Sturm sequences for 17 bosons that pair into molecules

Atoms a and molecules b are bosons with a†a + 2b†b = 17, and H = Ub†²b² + δb†b + g(b†a² + h.c.). Enclose the two lowest levels E₀ and E₁ for
  (a) U = −2, δ = −3, g = 1
  (b) U = 2, δ = 4, g = 3
  (c) U = −1, δ = 8, g = 3
  (d) U = 2, δ = 8, g = 3

Bounds are rounded outwards (lower ones down, upper ones up), and square roots are rounded up. Percentages come from the rounded numbers as printed, and are rounded up.

(a) In the states with k molecules, for k = 0 to 8, H is tridiagonal, and the squared element from k to k + 1 is cₖ = g²(k + 1)(17 − 2k)(16 − 2k). The diagonal is d = (0, −3, −10, −21, −36, −55, −78, −105, −136), and c = (272, 420, 468, 440, 360, 252, 140, 48). With √c ≤ (16.5, 20.5, 21.7, 21, 19, 15.9, 11.9, 7), Gershgorin gives E₀ ≥ −143. Gaussian elimination writes H − E as a sum of squares, weighted by the pivots q₀ = d₀ − E and qₖ₊₁ = dₖ₊₁ − E − cₖ/qₖ. By Sylvester's law of inertia, as many are negative as there are levels below E. They are exact fractions, shown rounded:
E | pivots (rounded) | levels below E
−138 | 138.00, 133.03, 124.84, 113.25, 98.11, 79.33, 56.82, 30.54, 0.43 | 0
−137 | 137.00, 132.01, 123.82, 112.22, 97.08, 78.29, 55.78, 29.49, −0.63 | 1
−109 | 109.00, 103.50, 94.94, 83.07, 67.70, 48.68, 25.82, −1.42, 6.77 | 1
−108 | 108.00, 102.48, 93.90, 82.02, 66.64, 47.60, 24.71, −2.67, −10.00 | 2
So −138 < E₀ < −137 and −109 < E₁ < −108. E₁ − E₀ is 29 to within 3.5%.

(b) The diagonal is d = (0, 4, 12, 24, 40, 60, 84, 112, 144), and c = (2448, 3780, 4212, 3960, 3240, 2268, 1260, 432). With √c ≤ (49.5, 61.5, 64.9, 63, 57, 47.7, 35.5, 20.8), Gershgorin gives E₀ ≥ −114.4.
E | pivots (rounded) | levels below E
−94 | 94.00, 71.96, 53.47, 39.23, 33.04, 55.95, 137.46, 196.83, 235.81 | 0
−93 | 93.00, 70.68, 51.52, 35.24, 20.63, −4.03, 739.19, 203.30, 234.88 | 1
−49 | 49.00, 3.04, −1182.09, 76.56, 37.28, 22.09, 30.31, 119.43, 189.38 | 1
−48 | 48.00, 1.00, −3720.00, 73.13, 33.85, 12.29, −52.57, 183.97, 189.65 | 2
So −94 < E₀ < −93 and −49 < E₁ < −48. E₁ − E₀ is 45 to within 2.3%.

(c) The diagonal is d = (0, 8, 14, 18, 20, 20, 18, 14, 8), and c = (2448, 3780, 4212, 3960, 3240, 2268, 1260, 432). With √c ≤ (49.5, 61.5, 64.9, 63, 57, 47.7, 35.5, 20.8), Gershgorin gives E₀ ≥ −112.4.
E | pivots (rounded) | levels below E
−97 | 97.00, 79.76, 63.61, 48.78, 35.83, 26.56, 29.61, 68.45, 98.69 | 0
−96 | 96.00, 78.50, 61.85, 45.90, 29.72, 6.98, −210.97, 115.97, 100.27 | 1
−65 | 65.00, 35.34, −27.97, 233.61, 68.05, 37.39, 22.34, 22.59, 53.88 | 1
−64 | 64.00, 33.75, −34.00, 205.88, 64.77, 33.97, 15.24, −4.67, 164.59 | 2
So −97 < E₀ < −96 and −65 < E₁ < −64. E₁ − E₀ is 32 to within 3.2%.

(d) The diagonal is d = (0, 8, 20, 36, 56, 80, 108, 140, 176), and c = (2448, 3780, 4212, 3960, 3240, 2268, 1260, 432). With √c ≤ (49.5, 61.5, 64.9, 63, 57, 47.7, 35.5, 20.8), Gershgorin gives E₀ ≥ −106.4.
E | pivots (rounded) | levels below E
−86 | 86.00, 65.53, 48.32, 34.83, 28.31, 51.57, 150.02, 217.60, 260.01 | 0
−85 | 85.00, 64.20, 46.12, 29.68, 7.56, −263.64, 201.60, 218.75, 259.03 | 1
−40 | 40.00, −13.20, 346.36, 63.84, 33.97, 24.62, 55.88, 157.45, 213.26 | 1
−39 | 39.00, −15.77, 298.71, 60.90, 29.97, 10.91, −60.91, 199.68, 212.84 | 2
So −86 < E₀ < −85 and −40 < E₁ < −39. E₁ − E₀ is 46 to within 2.2%.